Klein–Gordon levels of a spinless particle in a half-screened charge, from both sides

In the continuum in two dimensions (ħ = c = 1, unit mass), (E − V)²ψ = (1 − ∇²)ψ with V = −0.225(1 + e^(−r))/r. The less singular solution is taken at r = 0. Bound the lowest positive E for |m| = 1, |m| = 2 and |m| = 3. Errors are relative to the binding energy 1 − E.

Bounds are rounded outwards (lower ones down, upper ones up). Errors come from the printed numbers; those marked "under" are worst cases, rounded up.

In each sector, and for any φ(r), completing a square gives 1 − ∇² ≥ M = 1 + φ′ + (2|m| + 1)φ/r − φ². A solution needs (E − V)² ≥ M somewhere, and V ≤ 0, so E ≥ inf L with L = V + √M. From above, a trial energy E < 1 is at or above the level once ⟨(E − V)²⟩ ≥ 1 + ⟨p²⟩ in some state, so any reduced radial function u gives E ≤ ⟨V⟩ + √(1 + ⟨p²⟩ − ⟨V²⟩ + ⟨V⟩²). From a simple start, and with coefficients from convex optimization, each step adds the term that does best and can be rounded and proved in interval arithmetic, with near ties going to the shorter formula. A few of the others, picked by rank, are compared with it, using unrounded and uncertified optima. The tables give L at a few radii, the lower bound's error, and the time to round and prove it. Errors are measured from the middle of a validated node count's interval.

Take |m| = 1. As V ≥ −0.45/r, N = ½ + √(1 − 0.2025) ≈ 1.39303 gives E ≥ N/√(N² + 0.2025) ≥ 0.9515 (308%).
1. With φ = 0.17/r + 0.147, M = 0.3111/r² + 0.39102/r + 0.978391 and L ≥ 0.98774, tightest at r ≈ 9.7.
2. Adding r/√(100 + r²) removes 82% of the error. That gain would be 92% as large with r/(25 + r²) and 51% with e^(−0.5r). With φ = 0.23/r + 0.1155 + 0.0333r/√(100 + r²), M = 0.4071/r² + 0.29337/r + 0.98665975 + 0.117882/√(100 + r²) − 0.0076923r/√(100 + r²) − 0.00110889r²/(100 + r²) − 0.0333r²/(100 + r²)^(3/2) and L ≥ 0.988054, tightest at r ≈ 14.
3. Adding r/√(4 + r²) removes 70% of the error. That gain would be 75% as large with e^(−2r) and 12% with e^(−0.05r). With φ = 0.107/r + 0.255 + 0.0131r/√(100 + r²) − 0.11578r/√(4 + r²), φ′ + 3φ/r = 0.214/r² + 0.765/r + 0.0131(400 + 3r²)/(100 + r²)^(3/2) − 0.11578(16 + 3r²)/(4 + r²)^(3/2) and L ≥ 0.988104, tightest at r ≈ 8.1.
4. Adding r e^(−2r) removes 68% of the error. That gain would be 68% as large with e^(−2r) and 8.9% with e^(−0.05r). With φ = 0.107/r + 0.252 + 0.01377r/√(100 + r²) − 0.11346r/√(4 + r²) − 0.038r e^(−2r), φ′ + 3φ/r = 0.214/r² + 0.756/r + 0.01377(400 + 3r²)/(100 + r²)^(3/2) − 0.11346(16 + 3r²)/(4 + r²)^(3/2) + 0.076(r − 2)e^(−2r) and L ≥ 0.9881182, tightest at r ≈ 6.9 and 18.
A node count gives 0.98812493 < E < 0.98812494.
step | L(2) | L(6.1) | L(11) | L(19) | L(30) | error | time
1 | 0.99106 | 0.98814 | 0.98777 | 0.98807 | 0.98838 | 3.2% | 50 ms
2 | 0.988071 | 0.988059 | 0.988058 | 0.988072 | 0.988178 | 0.60% | 0.1 s
3 | 0.988198 | 0.988115 | 0.988106 | 0.988107 | 0.988131 | 0.18% | 0.3 s
4 | 0.9881202 | 0.9881202 | 0.9881247 | 0.9881185 | 0.9881376 | 0.057% | 0.4 s
u = r^(3/2) e^(−0.16r) has ⟨p²⟩ = 16/625 = 0.0256, ⟨V⟩ = −36449/1497375 ≈ −0.0243419 and ⟨V²⟩ ≈ 0.0009820, so the root is about 1.0125268 and E ≤ 0.988185 (0.51%). u = r^1.34 e^(−0.146r) has ⟨p²⟩ ≈ 0.02689119, ⟨V⟩ ≈ −0.02497041 and ⟨V²⟩ ≈ 0.00114643, so the root is about 1.01309836 and E ≤ 0.9881280 (0.026%). The Schrödinger level, near 0.988434 with its rest mass, is too high by about 2.6%.

Take |m| = 2. As V ≥ −0.45/r, N = ½ + √(4 − 0.2025) ≈ 2.44872 gives E ≥ N/√(N² + 0.2025) ≥ 0.9835 (306%).
1. With φ = 0.072/r + 0.089, M = 0.282816/r² + 0.432184/r + 0.992079 and L ≥ 0.995893, tightest at r ≈ 29.
2. Adding r/(1 + r²) removes 98% of the error. That gain would be 90% as large with 1/(1 + r). With φ = 0.46/r + 0.090108 − 0.4468r/(1 + r²), M = 1.6284/r² + 0.36764064/r + 0.991880548336 − 2.269744/(1 + r²) + 0.0805205088r/(1 + r²) + 0.69396976r²/(1 + r²)² and L ≥ 0.99593198, tightest at r ≈ 23 and 420.
3. Adding r/(100 + r²) removes 59% of the error. That gain would be 97% as large with e^(−0.2r). With φ = 0.56/r + 0.090093 − 0.5509r/(1 + r²) + 0.00445r/(100 + r²), φ′ + 5φ/r = 2.24/r² + 0.450465/r − 1.1018(3 + 2r²)/(1 + r²)² + 0.0178(150 + r²)/(100 + r²)² and L ≥ 0.99593242, tightest at r ≈ 14 and 34.
A node count gives 0.9959327227 < E < 0.9959327229.
step | L(10) | L(20) | L(31) | L(47) | L(70) | error | time
1 | 0.996383 | 0.995922 | 0.995894 | 0.995914 | 0.995941 | 0.98% | 60 ms
2 | 0.9959445 | 0.99593203 | 0.99593203 | 0.99593207 | 0.99593205 | 0.018% | 0.2 s
3 | 0.99593406 | 0.99593252 | 0.99593243 | 0.99593248 | 0.99593263 | 0.0074% | 0.3 s
u = r^(5/2) e^(−0.091r) has ⟨p²⟩ = 0.008281, ⟨V⟩ ≈ −0.008190709 and ⟨V²⟩ ≈ 0.000083943, so the root is about 1.004123570 and E ≤ 0.99593287 (0.0036%). u = r^2.48 e^(−0.0899r) has ⟨p²⟩ ≈ 0.00821302336, ⟨V⟩ ≈ −0.00815697290 and ⟨V²⟩ ≈ 0.00008342469, so the root is about 1.00408970460 and E ≤ 0.9959327317 (0.00022%).

Take |m| = 3. As V ≥ −0.45/r, N = ½ + √(9 − 0.2025) ≈ 3.46606 gives E ≥ N/√(N² + 0.2025) ≥ 0.99167 (302%).
1. With φ = 0.047/r + 0.0638, M = 0.279791/r² + 0.4406028/r + 0.99592956 and L ≥ 0.9979235, tightest at r ≈ 54.
2. Adding r/(4 + r²) removes 99% of the error. That gain would be 93% as large with 1/(2 + r). With φ = 0.068/r + 0.0643085 − 0.05955r/(4 + r²), M = 0.403376/r² + 0.441413544/r + 0.99586441682775 − 0.4683012/(4 + r²) + 0.00765914235r/(4 + r²) + 0.1155537975r²/(4 + r²)² and L ≥ 0.99793006, tightest at r ≈ 46.
A node count gives 0.9979301038 < E < 0.9979301040.
step | L(20) | L(40) | L(59) | L(84) | L(100) | error | time
1 | 0.998036 | 0.9979284 | 0.9979238 | 0.9979285 | 0.9979318 | 0.32% | 60 ms
2 | 0.99793122 | 0.997930066 | 0.997930066 | 0.997930075 | 0.997930076 | 0.0021% | 0.2 s
u = r^(7/2) e^(−0.064r) has ⟨p²⟩ = 64/15625 = 0.004096, ⟨V⟩ ≈ −0.004114287 and ⟨V²⟩ ≈ 0.000019749, so the root is about 1.002044499 and E ≤ 0.99793022 (0.0056%). u = r^3.49 e^(−0.0643r) has ⟨p²⟩ ≈ 0.0041582229734, ⟨V⟩ ≈ −0.0041454165526 and ⟨V²⟩ ≈ 0.0000200582193, so the root is about 1.0020755207231 and E ≤ 0.99793010418 (under 0.00002%).

Without the node counts, the best bounds above put the steps from one of these levels to the next between 0.007804 and 0.007815, and between 0.00199732 and 0.00199769.